Randomly cut springs in a harmonic trellis lattice: the zero-point energy

Atoms of mass 1 on the infinite trellis lattice (the 3.3.3.4.4 tiling, of ladders joined by zigzag bonds) have one displacement x each. A site has 2 leg bonds, 1 rung bond and 2 zigzag bonds. A bond costs ½K(x_i − x_j)², with K = 2 (leg), 1 (rung) and 2 (zigzag). Independently, with probability 1/2, each bond is removed.
Bound the quantum ground-state energy per atom, e, with ħ = 1.

Bounds and ranges, including those in percent, are rounded outwards (lower ends down, upper ends up). Gaps and other percentages come from the printed bounds.

Let ξ = 1 or 0 be the factor on a bond's stiffness, so that ξ_k = ⟨ξᵏ⟩ = 1/2 for every k ≥ 1. With D the force-constant matrix in mass-weighted coordinates, e = ½ tr √D per atom. This is 1.43786 to 1.43791 if every ξ = 1, and 0 if every ξ = 0. It is jointly concave in the ξ's and, as a trace norm, jointly convex in their square roots. By Jensen's inequality, the uniform crystal with ξ = 1/2 gives e ≤ 1.017, and that with ξ = 1/4 = ⟨√ξ⟩² gives e ≥ 0.718. The latter is also the energy of two pure domains, up to rounding.

At most μ₀ = 1 mode per atom can have ω > 0. The moments μ_k = tr Dᵏ per atom are sums over closed walks on the springs. Staying on one has the weight K(1/m_i + 1/m_j), and stepping to another at the same atom ±K/m. Using one bond j times brings a factor ξ_j:
μ₁ = 9ξ₁ = 9/2
μ₂ = 34ξ₂ + 64ξ₁² = 33
μ₃ = 132ξ₃ + 720ξ₁ξ₂ + 288ξ₁³ = 282
μ₄ = 520ξ₄ + 3712ξ₁ξ₃ + 2016ξ₂² + 7168ξ₁²ξ₂ + 336ξ₁⁴ = 2609
μ₅ = 2064ξ₅ + 18240ξ₁ξ₄ + 21600ξ₂ξ₃ + 48480ξ₁²ξ₃ + 51360ξ₁ξ₂² + 33040ξ₁³ξ₂ − 4640ξ₁⁵ = 25392

Now 2e sums ω over the modes, and μ_k sums ω²ᵏ. By Hölder's inequality, e ≤ ½√(μ₀μ₁) ≤ 1.0607 and e ≥ ½√(μ₁³/μ₂) ≥ 0.8308. Polynomials that are nonnegative for ω ≥ 0 and have no odd power beyond ω, summed over the modes, do better:
(ω − 1.5)²(ω − 3)²(ω² + 9ω + 24.75) = ω⁶ − 27ω⁴ + 379.6875ω² − 820.125ω + 501.1875 ≥ 0, so 1640.25e ≤ 501.1875μ₀ + 379.6875μ₁ − 27μ₂ + μ₃, or e ≤ 0.9760.
ω(ω − 2)²(ω − 3)²(31ω³ + 310ω² + 1111ω + 1500) = 31ω⁸ − 842ω⁶ + 8623ω⁴ − 50004ω² + 54000ω ≥ 0, so 108000e ≥ 50004μ₁ − 8623μ₂ + 842μ₃ − 31μ₄, or e ≥ 0.8983.

Such polynomials with n double roots need the moments up to μ_2n, and the best roots are Gauss nodes. The moments are exact, from an expansion in the fluctuations of ξ with the listed number of terms.
n | μ_2n/μ_(2n−1) | terms | e ≥ | e ≤ | gap/upper bound | seconds from n − 1 to n
2 | 9.25 | 152 | 0.900 | 0.974 | 7.6% | 0.001
3 | 10.1 | 1355 | 0.920 | 0.958 | 4.0% | 0.003
4 | 10.6 | 11310 | 0.9291 | 0.9510 | 2.3% | 0.02
5 | 10.9 | 91728 | 0.9332 | 0.9480 | 1.6% | 0.2
6 | 11.2 | 727470 | 0.9355 | 0.9462 | 1.1% | 2
In all, 0.9355 ≤ e ≤ 0.9462.

The random mixture lies 30.1% to 31.7% above two pure domains. At other probabilities, with n = 5:
probability | μ₁ | μ₂ | e ≥ | e ≤ | excess over domains
0.1 | 8.1 | 82.44 | 1.3519 | 1.3556 | 4.4% to 4.8%
0.25 | 6.75 | 61.5 | 1.2145 | 1.2197 | 12.6% to 13.2%
0.75 | 2.25 | 12.5 | 0.5357 | 0.5423 | 49.0% to 50.9%
0.9 | 0.9 | 4.04 | 0.22814 | 0.22860 | 58.6% to 59.0%